The ground-state spin of Mn₉ as a triangle of triangles

All 9 sites are Mn²⁺ (s = 5/2). H = Σ J Sᵢ·Sⱼ over 12 bonds (model values, cm⁻¹):
J = 6 on 1–9, 3–4, 6–7
J = 1 on 1–2, 1–3, 2–3, 4–5, 4–6, 5–6, 7–8, 7–9, 8–9
Without diagonalizing, which total spin from 1/2 to 45/2 has the least energy E(S)? M is the total Sᶻ.

Bounds are rounded outwards (lower ones down, upper ones up). Differences and the percentage come from the printed bounds.

Lieb–Mattis fails on the loop 1–2–3–1, with its 3 antiferromagnetic bonds. A best collinear state turns 3, 6, 9 down and frustrates 1–2, 4–5, 7–8, for an energy −168.75 + 2×18.75 = −131.25 and |M| = 15/2. Others tie with it at |M| = 5/2.

S(A) sums the spins on the sites A, and a ⊗ b → c gives the sizes of two spins and of their sum. In a coupled state Sᵢ acts as gᵢS(A) (projection theorem), with g = 1 at first. Joining A to B adds the energy K times the product S(A)·S(B), where K = Σ J gᵢgⱼ over the bonds between them:
  Align S(3,5) to 5: g = 1/2.
  S₆ with S₇, 5/2 ⊗ 5/2 → 0: product (0 − 8.75 − 8.75)/2 = −8.75, K = 6, energy −52.5.
  S(3,5) with S₄, 5 ⊗ 5/2 → 5/2: product (8.75 − 30 − 8.75)/2 = −15, K = 6×(1/2) + 1×(1/2) = 3.5, energy −52.5; g scales by (30 − 15)/8.75 = 12/7 and −5/7.
  S₂ with S(3,4,5), 5/2 ⊗ 5/2 → 2: product (6 − 8.75 − 8.75)/2 = −5.75, K = 1×(6/7) = 6/7, energy −69/14; g scales by 1/2 and 1/2.
  S(2,3,4,5) with S₉, 2 ⊗ 5/2 → 9/2: product (24.75 − 6 − 8.75)/2 = 5, K = 0, energy 0; g scales by (6 + 5)/24.75 = 4/9 and 5/9.
  S₁ with S(2,3,4,5,9), 5/2 ⊗ 9/2 → 2: product (6 − 8.75 − 24.75)/2 = −13.75, K = 1×(2/9) + 1×(4/21) + 6×(5/9) = 236/63, energy −3245/63; g scales by (8.75 − 13.75)/6 = −5/6 and 11/6.
  S(1…5,9) with S₈, 2 ⊗ 5/2 → 1/2: product (0.75 − 6 − 8.75)/2 = −7, K = 1×(55/54) = 55/54, energy −385/54.
So min E ≤ −2×52.5 − 69/14 − 3245/63 − 385/54 < −168.56, with S = 1/2 carried by S(1…5,8,9). A matrix-product state certifies E(1/2) ≤ −176.23. Any sector with a lower bound above that is out.

Split H − 9.5M into solvable pieces, whose minima add up to a lower bound. M′ is a piece's own M:
  6 S₁·S₉ − 6M′ is least at 5/2 ⊗ 5/2 → 0: 6×(−8.75) − 6×0 = −52.5; likewise S₃·S₄ and S₆·S₇
  0.5 S(1,2,3)² − 3.5M′ is least at spin 5/2: 0.5×8.75 − 3.5×(5/2) = −4.375; likewise S(4,5,6)² and S(7,8,9)²
The pieces' fields total 6 + 3.5 = 9.5 on 1, 3, 4, 6, 7, 9; 3.5 on 2, 5, 8. The field missing on single spins costs at most 3×6×(5/2) = 45. Subtract the squares' s(s+1) terms, 39.375. The sum is −3×52.5 − 3×4.375 − 45 − 39.375 = −255, so at M = S, E(S) ≥ −255 + 9.5S. That reaches −176.23 at S ≈ 8.29, and excludes S ≥ 17/2.

A moment bound minimizes ⟨H⟩ requiring only ⟨O†O⟩ ≥ 0 for spin polynomials O of a given degree (at degree 3, scalars and vectors on connected sites), and that S² acts as S(S+1) in the moments used. Optimality adds two facts about a sector's lowest state: ⟨[H, Sᵢ·Sⱼ×Sₖ]⟩ = 0, and ⟨[O, [H, O]]⟩ ≥ 0 for O = Σ c Sᵢ·Sⱼ. Certified bounds on E(S) (costs are for S = 1/2), with a dash where one wasn't run:
S | multiplets | degree 1 (8 moments, <0.1 s) ≥ | degree 2 (132, <0.1 s) ≥ | + optimality (132, 0.1 s) ≥ | + degree 3 (446, 0.4 s) ≥ | trial ≤
1/2 | 26,775 | −196.76 | −177.76 | −177.71 | −176.77 | −176.23
3/2 | 50,904 | −196.26 | −177.32 | −177.30 | −176.39 | −175.77
5/2 | 70,146 | −195.42 | −176.58 | −176.57 | −175.69 | –
7/2 | 83,000 | −194.26 | −175.54 | – | – | –
9/2 | 88,900 | −192.76 | −174.18 | – | – | –
11/2 | 88,200 | −190.92 | −172.51 | – | – | –
13/2 | 82,005 | −188.76 | −170.48 | – | – | –
15/2 | 71,904 | −186.26 | −168.01 | – | – | –
The spins not listed are already excluded.

Degree 1 removes none; degree 2 removes S = 7/2 to 15/2; optimality removes none; degree 3 removes S = 5/2. E(1/2) is enclosed to 0.54 cm⁻¹ (0.31% of 176.23). The bounds don't decide between S = 1/2 and 3/2. The trial energy for S = 3/2 is 0.46 cm⁻¹ above that for 1/2, and E(3/2) is enclosed to 0.62. The collinear 5/2 and 15/2 are ruled out.

Uncertified, symmetrized ⟨Sᵢ·Sⱼ⟩ at S = 1/2 in the last relaxation (trial state in brackets), for one bond of each symmetry class: −3.94 (−4.01) on 1–2, −1.04 (−0.57) on 1–3, −8.33 (−8.36) on 1–9.